Bounds on the magnetization curve of the spin-1 Heisenberg antiferromagnet on the staggered dimer square lattice, J = (1, 1/3, 1/2)

Spins 1 sit on the infinite staggered dimer square lattice. Its 2D cell has two sites (A1, A2), and A2(−1,1) is A2 shifted by (−1,1) cells. Each cell's four bonds form three symmetry classes:
class 1, J₁ = 1: A1–A2 (making dimers)
class 2, J₂ = 1/3: A1–A2(−1,1) (making dimers)
class 3, J₃ = 1/2: A1–A2(−1,0), A1–A2(0,1) (making chains)
H = Σ J Sᵢ·Sⱼ − h Σ Sᶻᵢ counts each bond once, with ħ = 1. Bound the ground-state energy per site e at every h ≥ 0, and the field h* at which all spins become polarized.

Decimal bounds and ranges are rounded outwards (lower ends down, upper ends up). Gaps and the trial energy's size come from the rounded bounds.

Let c₁, c₂, c₃ be the mean of ⟨S·S⟩ over each class, and m that of ⟨Sᶻ⟩. Then e = (1/2)c₁ + (1/6)c₂ + (1/2)c₃ − hm. A piece with total spin T has Tᶻ ≤ T, so any rising line under its levels, plotted against T, is an operator inequality in Tᶻ. Averaged over the piece's symmetry copies, it holds for these means in any state. S₁, S₂, … are a piece's spins as listed, and a sum of spins shares its letter with its quantum number.

The bond A1–A2 has levels −2, −1, 1 at T = 0, 1, 2, so c₁ ≥ max[−2, 2m − 2, 4m − 3].
The bond A1–A2(−1,1) likewise gives c₂ ≥ max[−2, 2m − 2, 4m − 3].
The bond A1–A2(−1,0) likewise gives c₃ ≥ max[−2, 2m − 2, 4m − 3].
(a) On the square {A1, A1(1,0), A2, A2(0,1)} (opposite corners first), K = S₁+S₂, L = S₃+S₄ and T = K+L give K·L = (1/2)T(T+1) − (1/2)L(L+1) − (1/2)K(K+1). Its lowest level for each T is −6, −5, −3, 0, 4 at T = 0, 1, 2, 3, 4, and Tᶻ averages to 4m. So
  c₁ + c₂ + 2c₃ ≥ max[−6, 4m − 6, 8m − 7, 12m − 9, 16m − 12].
(b) On the three-arm star {A1, A2, A2(−1,0), A2(0,1)}, K = S₂+S₃+S₄ and T = S₁+K give S₁·K = (1/2)T(T+1) − (1/2)K(K+1) − 1. Its lowest level for each T is −2, −3, −4, −1, 3 at T = 0, 1, 2, 3, 4, and Tᶻ averages to 4m. So
  c₁ + 2c₃ ≥ max[−4, 12m − 10, 16m − 13].
(c) On the four-arm star {A1, A2, A2(−1,0), A2(0,1), A2(−1,1)}, K = S₂+S₃+S₄+S₅ and T = S₁+K give S₁·K = (1/2)T(T+1) − (1/2)K(K+1) − 1. Its lowest level for each T is −2, −3, −4, −5, −1, 4 at T = 0, 1, 2, 3, 4, 5, and Tᶻ averages to 5m. So
  c₁ + c₂ + 2c₃ ≥ max[−5, 20m − 17, 25m − 21].

Minimizing e under these, with c₁ ≤ 1, c₂ ≤ 1, c₃ ≤ 1 and |m| ≤ 1, gives a broken line:
h | optimal c₁, c₂, c₃ | optimal m | e ≥
0 to 1/2 | −2, −1, −1 | 0 | −5/3
1/2 to 11/6 | −3/2, −1, −5/4 | 1/4 | −37/24 − (1/4)h
11/6 to 7/3 | −4/3, −1/3, −4/3 | 1/3 | −25/18 − (1/3)h
7/3 to 4 | −1, 0, −1 | 1/2 | −1 − (1/2)h
4 to 14/3 | 0, 0, 0 | 3/4 | −(3/4)h
above 14/3 | 1, 1, 1 | 1 | 7/6 − h
As e is concave in h, and its slope is at least −1, only the corners need proof, each by a positive combination of the inequalities. For example:
  h = 0: e = (1/4)c₁ + (1/12)(c₁ + 2c₃) + (1/6)(c₁ + c₂ + 2c₃) ≥ −1/2 − 1/3 − 5/6 = −5/3
  h = 7/3: e = (1/3)(c₁ − 2m) + (1/6)(c₃ − 2m) + (1/6)(c₁ + c₂ + 2c₃ − 8m) ≥ −2/3 − 1/3 − 7/6 = −13/6
  h = 14/3: e = (1/2)(c₁ − 4m) + (1/6)(c₂ − 4m) + (1/2)(c₃ − 4m) ≥ −3/2 − 1/2 − 3/2 = −7/2

Trial states give upper bounds. In the cone state the spins have azimuth 0° at A1, 180° at A2 in every cell, and one polar angle θ. So e ≤ −(7/6) sin²θ + (7/6) cos²θ − h cos θ, which is least at cos θ = (3/14)h, up to 1.
State 1 has A1 down and the rest up: c₁ = −1, c₂ = −1, c₃ = −1 and m = 0, so e ≤ −7/6.
State 2 has all spins up: c₁ = 1, c₂ = 1, c₃ = 1 and m = 1, so e ≤ 7/6 − h.

The pieces are added one at a time below. Gaps are relative to 1.166, the size of the trial energy at h = 0. The last column is what the inequalities allow once e is at most the trial energy, before that is rounded.
h | e ≥ from bonds | with (a) | with (b) | with (c) | e ≤ | gap | m over its saturated value
0 | −2.334 | −2.000 | −1.834 | −1.667 | −1.166 (state 1) | 43% | ≤ 0.43
1 | −2.334 | −2.000 | −1.834 | −1.792 | −1.273 (cone) | 45% | ≤ 0.58
2 | −2.334 | −2.084 | −2.056 | −2.056 | −1.595 (cone) | 40% | ≤ 0.71
3 | −2.667 | −2.500 | −2.500 | −2.500 | −2.130 (cone) | 32% | 0.18 to 0.83
4 | −3.167 | −3.000 | −3.000 | −3.000 | −2.880 (cone) | 10% | 0.42 to 0.93

Above h = 14/3 the lower bound equals the polarized state's energy, so h* ≤ 14/3 < 4.667. The cone is lower than that state up to h = 14/3. So h* = 14/3 exactly.